The Neumann gap of a polyomino of 25 squares

· · · · A · · ·
· · B · C · · ·
· · D E F · · ·
· · G H I · · ·
· J K L M N O P
Q R S T U V W ·
· · X · Y · · ·

With ∂ψ/∂n = 0 on the boundary of these 25 unit squares, the continuum −∇² has λ₁ = 0. Bound λ₂. Where does the comparison with a graph lose?

Bounds are rounded outwards (lower ones down, upper ones up). Widths come from the printed bounds.

Let m be the mean of ψ on a square. Over adjacent pairs, Σ(m − m′)² ≤ ∫|∇ψ|², and the variance within the squares is at most ∫|∇ψ|²/π². Adding the variances between and within them gives 1/λ₂ ≤ 1/a + 1/π², where a is the gap of the squares' graph Laplacian.

Dropping DG, FI, GK, IM, RS, ST, TU, UV and VW leaves a tree. Join every pair of squares by its path. By Cauchy–Schwarz, 25/a is at most the largest total length of the paths through one link.

link | smaller side | sizes | each side's summed distances to it | total length
HL | ABCDEFGHI | 9, 16 | 17, 38 | 9×16 + 16×17 + 9×38 = 758
LM | MNOPUVWY | 8, 17 | 14, 42 | 8×17 + 17×14 + 8×42 = 710
EH | ABCDEF | 6, 19 | 9, 56 | 6×19 + 19×9 + 6×56 = 621
KL | JKQRSX | 6, 19 | 9, 49 | 6×19 + 19×9 + 6×49 = 579
MN | NOPVW | 5, 20 | 6, 62 | 5×20 + 20×6 + 5×62 = 530
EF | ACF | 3, 22 | 3, 78 | 3×22 + 22×3 + 3×78 = 366
NO | OPW | 3, 22 | 2, 83 | 3×22 + 22×2 + 3×83 = 359
JK | JQR | 3, 22 | 3, 71 | 3×22 + 22×3 + 3×71 = 345
CF | AC | 2, 23 | 1, 100 | 2×23 + 23×1 + 2×100 = 269
JR | QR | 2, 23 | 1, 93 | 2×23 + 23×1 + 2×93 = 255
DE | BD | 2, 23 | 1, 81 | 2×23 + 23×1 + 2×81 = 231
KS | SX | 2, 23 | 1, 74 | 2×23 + 23×1 + 2×74 = 217
MU | UY | 2, 23 | 1, 70 | 2×23 + 23×1 + 2×70 = 209
AC | A | 1, 24 | 0, 123 | 24 + 123 = 147
QR | Q | 1, 24 | 0, 116 | 24 + 116 = 140
OP | P | 1, 24 | 0, 106 | 24 + 106 = 130
OW | W | 1, 24 | 0, 106 | 24 + 106 = 130
BD | B | 1, 24 | 0, 104 | 24 + 104 = 128
SX | X | 1, 24 | 0, 97 | 24 + 97 = 121
UY | Y | 1, 24 | 0, 93 | 24 + 93 = 117
NV | V | 1, 24 | 0, 87 | 24 + 87 = 111
GH | G | 1, 24 | 0, 70 | 24 + 70 = 94
HI | I | 1, 24 | 0, 70 | 24 + 70 = 94
LT | T | 1, 24 | 0, 63 | 24 + 63 = 87

So a ≥ 25/758 and λ₂ ≥ 0.0328. The full Laplacian has the diagonal (1, 1, 2, 3, 3, 3, 3, 4, 3, 2, 4, 4, 4, 3, 3, 1, 1, 3, 4, 3, 4, 3, 2, 1, 1). With 0.172 taken off it, the pivots are 0.828, 0.828, 0.620, 1.62, 2.21, 0.763, 1.94, 2.03, −0.265, 1.83, 5.38, 6.01, 5.23, 2.64, 2.45, 0.420, 0.828, 0.995, 2.25, 2.24, 3.26, 1.97, 0.127, 0.286, 0.0084. Only I's is negative, so a > 0.172 and λ₂ ≥ 0.169. From above, try a bilinear ψ with these corner values:

  ·   ·   ·   · −21 −21   ·   ·   ·
  ·   · −12 −12 −19 −19   ·   ·   ·
  ·   · −11 −10 −12 −14   ·   ·   ·
  ·   ·  −8  −8  −7  −7   ·   ·   ·
  ·  −5  −5  −4  −1   5  16  22  24
 −5  −5  −4  −1   4  10  16  21  24
 −5  −5  −3   0   7  11  17  19   ·
  ·   ·  −2  −2  10   9   ·   ·   ·

Summed from A to Y, ∫|∇ψ|² = (24 + 16 + 226 + 40 + 84 + 226 + 76 + 178 + 576 + 4 + 52 + 196 + 366 + 496 + 184 + 40 + 0 + 16 + 60 + 244 + 178 + 222 + 84 + 24 + 40)/6 = 1826/3, ∫ψ² = (14412 + 4564 + 9328 + 3100 + 3120 + 3712 + 1444 + 988 + 504 + 814 + 466 + 106 + 912 + 5212 + 12748 + 18652 + 900 + 658 + 174 + 346 + 2392 + 6672 + 12030 + 120 + 3094)/36 = 26617/9 and ∫ψ = −2. Without its mean, ψ gives λ₂ ≤ 0.206. On triangles of diameter h, Crouzeix–Raviart elements with Liu's correction, and conforming linear ones, give these lower and upper bounds:

h | edges | lower | upper | width/upper | time
1 | 167 | 0.178 | 0.207 | 14% | 9 ms
1/2 | 634 | 0.186 | 0.198 | 6.1% | 20 ms
1/4 | 2468 | 0.1899 | 0.1943 | 2.3% | 40 ms
1/8 | 9736 | 0.1912 | 0.1930 | 0.93% | 0.3 s (also bounding λ₃ to λ₆)

Test each step on an accurate normalized trial state, of energy 0.1921 (uncertified). Its Σ(m − m′)² is 0.171, which is 89% of that energy. Its means carry 98.5% of the norm, and their Rayleigh quotient on the graph is 0.174, against a ≈ 0.172. The largest jumps in m are 0.15 at MN, 0.13 at IM, 0.13 at FI and 0.12 at NO.